Stability against breakup of d K⁺ d̄ K⁻

Four point charges move in continuous three-dimensional space, with H = Σ pᵢ²/2mᵢ + Σᵢ<ⱼ qᵢqⱼ/rᵢⱼ and ħ = 1. Particles 1 to 4 are d, d̄, K⁺, K⁻, with charges +1, −1, +1, −1 and masses 17.75, 17.75, 4.672, 4.672 in muon masses, so that energies are in muonic hartree. Only Coulomb forces act, and nothing decays. E is the bottom of the spectrum, at zero total momentum. Labels such as 12 name groups of particles. Is there a bound state, and by how much?

All bounds are rounded outwards (lower ones down, upper ones up). Percentages come from the printed numbers and, except the first trial function's, are rounded down.

By the HVZ theorem the continuum starts at the lowest breakup into two fragments. A trial energy proves binding only against lower bounds on those. A fragment with no attraction counts as 0, and a pair with attraction −g/r and ν = 1/mᵢ + 1/mⱼ has −g²/(2ν). Triples are bounded below by a verified local energy (Barta) or by their pairs. Upper bounds come from Gaussians or from their own breakups. Rounded outwards:
12 (d d̄): g = 1, ν = 1/17.75 + 1/17.75, energy −4.4375
14 (d K⁻), 23: g = 1, ν = 1/17.75 + 1/4.672, energy [−1.84926, −1.84925]
34 (K⁺ K⁻): g = 1, ν = 1/4.672 + 1/4.672, energy −1.168
123 (d d̄ K⁺), 124: [−4.44488, −4.43750], not shown to be below its pair 12
134 (d K⁺ K⁻), 234: [−1.85234, −1.84925], not shown to be below its pair 14

The breakups, up to symmetry, are:
fragments | their charges | energy
12 + 34 | 0, 0 | −5.6055
123 + 4 | +1, −1 | [−4.44488, −4.43750]
14 + 23 | 0, 0 | [−3.69852, −3.69850]
134 + 2 | +1, −1 | [−1.85234, −1.84925]
13 + 24 | +2, −2 | 0
The lowest is 12 + 34.

A first trial function is exp(−Σ aᵢⱼrᵢⱼ²), with a₁₂ = 22, a₁₄ = a₂₃ = 0.026, a₃₄ = 1.5 and the rest zero. Its kinetic energy is (3/2)Σaν ≈ (3/2)(22 × 0.1127 + 2 × 0.026 × 0.2704 + 1.5 × 0.4281) ≈ 4.70. Each ⟨1/r⟩ is √(8/(πΩ)), where Ω is the pair's resistance in a network of conductances aᵢⱼ: Ω₁₂ = 0.04543, Ω₁₃ = Ω₂₄ = 19.41, Ω₁₄ = Ω₂₃ = 19.41, Ω₃₄ = 0.6609. The potential energy is −7.487 + 2 × 0.3622 − 2 × 0.3622 − 1.963 ≈ −9.45. The total, about −4.75, is 15% short of −5.60550.

Sums of such Gaussians, symmetrized and with every aᵢⱼ locally optimized as a random search adds terms, under a growing cap on their widths, give in ball arithmetic the upper bounds U. Margins are relative, and rounded down.
Gaussians | U | margin below −5.60550 | seconds
1 | −4.744 | −15.4% | 0.1
3 | −5.421 | −3.30% | 0.5
8 | −5.584 | −0.384% | 1.5
20 | −5.60244 | −0.0546% | 3.2
60 | −5.60492 | −0.0104% | 6.5
200 | −5.60526 | −0.00429% | 21
With one Gaussian, this search didn't improve on the function above.

The best U stays 2.4×10⁻⁴ above the fragments' upper bound, with ⟨r₁₃⟩ = 26 in the last trial state. So no binding is found, though these bounds don't exclude it. A separate splitting of H into triples gives E ≥ −5.774, so the binding energy is at most 0.169.